Sharing out the kinetic energy in He₂H₆⁹⁺ as a piece of the diamond lattice

Nuclei 1–8, of charges 1, 1, 1, 1, 1, 2, 1, 2, are fixed at (0,3,1), (1,2,0), (1,4,2), (2,1,1), (2,3,3), (3,0,0), (3,2,2) and (4,1,3), in units of 0.8/√3. An electron in ℝ³, at distances r₁, …, r₈ from them, has H = −½Δ − 1/r₁ − … − 1/r₅ − 2/r₆ − 1/r₇ − 2/r₈ in atomic units. How well do fragments of fewer than 8 nuclei bound its ground energy E from below?

Bounds are rounded outwards (lower ones down, upper ones up). Gaps, and the percentages of them closed, come from the printed bounds.

The point group C₂ makes the sites within {1,3}, {2,5}, {4,7} and {6,8} equivalent. The distances are
site | to 1 | to 2 | to 3 | to 4 | to 5 | to 6 | to 7 | to 8
1 | 0 | 0.8 | 0.8 | 1.31 | 1.31 | 2.01 | 1.53 | 2.26
2 | 0.8 | 0 | 1.31 | 0.8 | 1.53 | 1.31 | 1.31 | 2.01
4 | 1.31 | 0.8 | 1.53 | 0 | 1.31 | 0.8 | 0.8 | 1.31
6 | 2.01 | 1.31 | 2.26 | 0.8 | 2.01 | 0 | 1.31 | 1.53

If H is an average of Hamiltonians with charges on fewer sites, E is at least the average of their ground energies, since H's ground state is a trial state for each of these fragments. If each fragment's weight is shared among its images under C₂, it's enough to match the total charges 2 on {1,3}, 2 on {2,5}, 2 on {4,7} and 4 on {6,8}. Single atoms do best with charge 10 each and the weights 1/5, 1/5, 1/5 and 2/5, which gives E ≥ −50. For more sites, a search with linear programs picks weights, and charges in steps of 0.5. Beyond pairs it skips some sets of sites, favouring the most spread out. Pairs are certified in spheroidal coordinates, larger fragments by Birman–Schwinger.

With nearest-neighbour pairs:
−½Δ − 6/r₁ − 6/r₂ (sites 0.8 apart) ≥ −26.51, weight 1/3
−½Δ − 3/r₄ − 6/r₆ (sites 0.8 apart) ≥ −21.81, weight 2/3
The charges add up: (1/3)(6) = 2 on {1,3}; (1/3)(6) = 2 on {2,5}; (2/3)(3) = 2 on {4,7}; (2/3)(6) = 4 on {6,8}. So E ≥ −(1/3)(26.51) − (2/3)(21.81) ≥ −23.38.

With all pairs:
−½Δ − 5/r₁ − 5/r₇ (sites 1.53 apart) ≥ −15.85, weight 1/5
−½Δ − 5/r₁ − 5/r₈ (sites 2.26 apart) ≥ −14.72, weight 1/5
−½Δ − 5/r₂ − 5/r₈ (sites 2.01 apart) ≥ −15.00, weight 2/5
−½Δ − 5/r₄ − 5/r₈ (sites 1.31 apart) ≥ −16.53, weight 1/5
The charges add up: (1/5)(5) + (1/5)(5) = 2 on {1,3}; (2/5)(5) = 2 on {2,5}; (1/5)(5) + (1/5)(5) = 2 on {4,7}; (1/5)(5) + (2/5)(5) + (1/5)(5) = 4 on {6,8}. So E ≥ −(1/5)(15.85) − (1/5)(14.72) − (2/5)(15.00) − (1/5)(16.53) ≥ −15.42.

With triples:
−½Δ − 3/r₁ − 3/r₆ − 3/r₇ (sites 2.01, 1.53, 1.31 apart) ≥ −9.13, weight 1/5
−½Δ − 3.5/r₁ − 3.5/r₆ − 3.5/r₇ ≥ −11.42, weight 2/5
−½Δ − 3/r₂ − 3.5/r₅ − 3.5/r₆ (sites 1.53, 1.31, 2.01 apart) ≥ −10.49, weight 1/5
−½Δ − 3.5/r₂ − 3/r₆ − 3.5/r₈ (sites 1.31, 2.01, 1.53 apart) ≥ −10.49, weight 1/5
The charges add up: (1/5)(3) + (2/5)(3.5) = 2 on {1,3}; (1/5)(6.5) + (1/5)(3.5) = 2 on {2,5}; (1/5)(3) + (2/5)(3.5) = 2 on {4,7}; (1/5)(3) + (2/5)(3.5) + (1/5)(3.5) + (1/5)(6.5) = 4 on {6,8}. So E ≥ −(1/5)(9.13) − (2/5)(11.42) − (1/5)(10.49) − (1/5)(10.49) ≥ −10.59.

With quadruples:
−½Δ − 2.5/r₁ − 2.5/r₄ − 2/r₅ − 2.5/r₈ (sites 1.31, 1.31, 2.26, 1.31, 1.31, 1.31 apart) ≥ −9.08, weight 4/29
−½Δ − 3/r₁ − 1.5/r₄ − 2.5/r₆ − 2.5/r₇ (sites 1.31, 2.01, 1.53, 0.8, 0.8, 1.31 apart) ≥ −9.83, weight 8/29
−½Δ − 3/r₁ − 2.5/r₆ − 2/r₇ − 2/r₈ (sites 2.01, 1.53, 2.26, 1.31, 1.53, 0.8 apart) ≥ −8.67, weight 8/29
−½Δ − 2.5/r₂ − 2.5/r₅ − 2.5/r₆ − 2.5/r₈ (sites 1.53, 1.31, 2.01, 2.01, 1.31, 1.53 apart) ≥ −8.83, weight 4/29
−½Δ − 3/r₂ − 3/r₅ − 3/r₆ − 3/r₈ ≥ −11.14, weight 5/29
The charges add up: (4/29)(2.5) + (8/29)(3) + (8/29)(3) = 2 on {1,3}; (4/29)(2) + (4/29)(5) + (5/29)(6) = 2 on {2,5}; (4/29)(2.5) + (8/29)(4) + (8/29)(2) = 2 on {4,7}; (4/29)(2.5) + (8/29)(2.5) + (8/29)(4.5) + (4/29)(5) + (5/29)(6) = 4 on {6,8}. So E ≥ −(4/29)(9.08) − (8/29)(9.83) − (8/29)(8.67) − (4/29)(8.83) − (5/29)(11.14) ≥ −9.50.

All 8 nuclei together, with 9 Sturmian shells each, give −8.878 ≤ E ≤ −8.850 in 2.6 s. Gaps are measured from −8.850.
fragments | site sets tried | lower | gap/(−E) | previous gap closed | added time
atoms | 4 | −50 | 465% | – | –
nearest-neighbour pairs | 5 | −23.38 | 164% | 65% | 0.5 s
all pairs | 16 | −15.42 | 74% | 55% | 0.4 s
triples | 16 | −10.59 | 20% | 74% | 17 s
quadruples | 13 | −9.50 | 7.3% | 63% | 26 s

By weight, the chosen pairs are 1.82 apart, against 1.36 over all 28 pairs. Searching again without one pair and its equivalents takes −15.42 to −15.67 for {2,8}, −15.51 for {4,8}, −15.50 for {1,7} and −15.48 for {1,8}. The pair bound lets each fragment choose its own state, with these uncertified moments:
state | ⟨−½Δ⟩ | ⟨1/r⟩ at 1,3 | ⟨1/r⟩ at 2,5 | ⟨1/r⟩ at 4,7 | ⟨1/r⟩ at 6,8
{1,7}, charges 5, 5 | 12.1 | 2.79 | – | 2.79 | –
{1,8}, charges 5, 5 | 12.5 | 2.72 | – | – | 2.72
{2,8}, charges 5, 5 | 12.4 | – | 2.74 | – | 2.74
{4,8}, charges 5, 5 | 11.7 | – | – | 2.82 | 2.82
all 8 | 1.9 | 0.724 | 0.960 | 1.53 | 1.10
On average they pay 12.2 of kinetic energy for 27.6 of attraction, where the real state pays 1.9 for 10.8.

The nuclei repel by at least 33.52, so the −23.38 from nearest-neighbour pairs, unlike the atoms' bound, puts this geometry above −2, the energy of He⁺ and 7 distant bare nuclei.